The order of the low levels of HeH₃³⁺ (right-angled pyramid, R = 1.5 bohr)

Two electrons move in the continuum around fixed nuclei: He, H(2) and H(3) are each a distance R from H(1), in three perpendicular directions, where R = 1.5. In atomic units Ĥ = h₁ + h₂ + 1/r₁₂, with h = −∇²/2 − 1/r_H(1) − 2/r_He − 1/r_H(2) − 1/r_H(3). Energies omit the nuclear repulsion, 2·1/1.5 + 2/1.5 + 1/2.121 + 2·2/2.121 ≈ 5.024. The point group is Cs, with H(1) at (0.10, −0.73, 0), He at (−0.93, 0.36, 0), H(2) at (0.87, 0, 1.06) and H(3) at (0.87, 0, −1.06). Levels are numbered 1¹A′, 2¹A′, … in each sector. How much of their order can be proved?

Bounds are rounded outwards (lower ones down, upper ones up). Gaps come from the printed numbers.

The states of h below −0.99 are counted by the eigenvalues above 1 of its Birman–Schwinger kernel. Expanding that in 1540 Sturmians, with a bound on the rest, shows that eigenvalue number 14 is at most 0.945, so there are only 13: 9×a′ + 4×a″. Gaussian orbitals |i⟩ approximate those, and 6×a′ + 2×a″ more allow for correlation. Bounds on their residuals prove h ≥ Σ eᵢ|i⟩⟨i| − 0.99(1 − P), where P projects on all 21. These are the main ones used below, with their radius about the centre of charge, their mean inverse distance from each kind of centre (which shows where they sit) and their e:

orbital | √⟨r²⟩ | ⟨1/r_H(1)⟩ | ⟨1/r_He⟩ | ⟨1/r_H(2)⟩ | e
1a′ | 1.16 | 0.84 | 1.78 | 0.55 | −3.727
2a′ | 1.40 | 1.02 | 0.94 | 0.77 | −2.759
1a″ | 1.71 | 0.66 | 0.55 | 0.84 | −2.213
3a′ | 1.71 | 0.86 | 0.61 | 0.61 | −2.062
4a′ | 2.4 | 0.57 | 0.57 | 0.45 | −1.579
5a′ | 2.3 | 0.51 | 0.60 | 0.50 | −1.444

Without repulsion a configuration has its bare energy, the sum of its e. A state with an electron outside P is only known to lie above −3.727 − 0.99 = −4.717, a ceiling on every bound from these orbitals. Bazley's projection restores part of the repulsion: by Cauchy–Schwarz, 1/r₁₂ is at least the operator that is (Q r₁₂ Q)⁻¹ on a set Q of configurations and 0 elsewhere, so that replacement lowers every level. Here Q holds all 441 products, and the true Ĥ in the same space gives upper bounds (19 s). Each gap is relative to the level's distance below the one-electron ion at −3.726.

level | leading configuration (uncertified) | its bare energy | lower | upper | gap
1¹A′ | (1a′)² 89% | −3.727 − 3.727 = −7.454 | −6.536 | −6.482 | 2.0%
1³A′ | 1a′ 2a′ 98% | −3.727 − 2.759 = −6.486 | −5.942 | −5.930 | 0.54%
2¹A′ | 1a′ 2a′ 84% | −3.727 − 2.759 = −6.486 | −5.671 | −5.597 | 4.0%
1³A″ | 1a′ 1a″ 98% | −3.727 − 2.213 = −5.940 | −5.442 | −5.422 | 1.2%
1¹A″ | 1a′ 1a″ 95% | −3.727 − 2.213 = −5.940 | −5.389 | −5.354 | 2.1%
2³A′ | 1a′ 3a′ 97% | −3.727 − 2.062 = −5.789 | −5.263 | −5.249 | 0.92%
3¹A′ | 1a′ 3a′ 92% | −3.727 − 2.062 = −5.789 | −5.184 | −5.155 | 2.0%
4¹A′ | (2a′)² 81% | −2.759 − 2.759 = −5.518 | −4.877 | −4.847 | 2.7%
3³A′ | 1a′ 4a′ 95% | −3.727 − 1.579 = −5.306 | −4.862 | −4.841 | 1.9%
5¹A′ | 1a′ 4a′ 88% | −3.727 − 1.579 = −5.306 | −4.813 | −4.770 | 4.1%
4³A′ | 1a′ 5a′ 96% | −3.727 − 1.444 = −5.171 | −4.747 | −4.718 | 2.9%

The same calculation puts every other level at −4.717 or above, so exactly 6·1 + 5·3 = 21 states lie lower, counting each level's spin and spatial degeneracy. The proved order is 1¹A′ < 1³A′ < 2¹A′ < 1³A″ < 1¹A″ < 2³A′ < 3¹A′ < {4¹A′, 3³A′} < 5¹A′ < 4³A′, with overlapping enclosures in braces.

Separate Temple–Lehmann bounds with correlated Gaussians, listed only where they beat Bazley's and at least halve the gap, narrow 1¹A′ to [−6.4884578, −6.4884011], 1³A′ to [−5.9320694, −5.9319875], 2¹A′ to [−5.6121, −5.6074] and 1³A″ to [−5.426229, −5.426094].

Where one configuration makes up at least half of both a triplet and a singlet of the same symmetry, the best of these enclosures test Hund's rule. The means are those of the pure configuration in each spin:

configuration | levels | ⟨r₁₂⟩ | ⟨1/r₁₂⟩ | singlet − triplet | lower level
1a′ 2a′ | 1³A′, 2¹A′ | 1.98, 1.53 | 0.573, 0.935 | [0.3198875, 0.3246694] | triplet
1a′ 1a″ | 1³A″, 1¹A″ | 2.13, 1.94 | 0.534, 0.642 | [0.037094, 0.072229] | triplet
1a′ 3a′ | 2³A′, 3¹A′ | 2.06, 1.84 | 0.561, 0.698 | [0.065, 0.108] | triplet
1a′ 4a′ | 3³A′, 5¹A′ | 2.44, 2.34 | 0.492, 0.601 | [0.028, 0.092] | triplet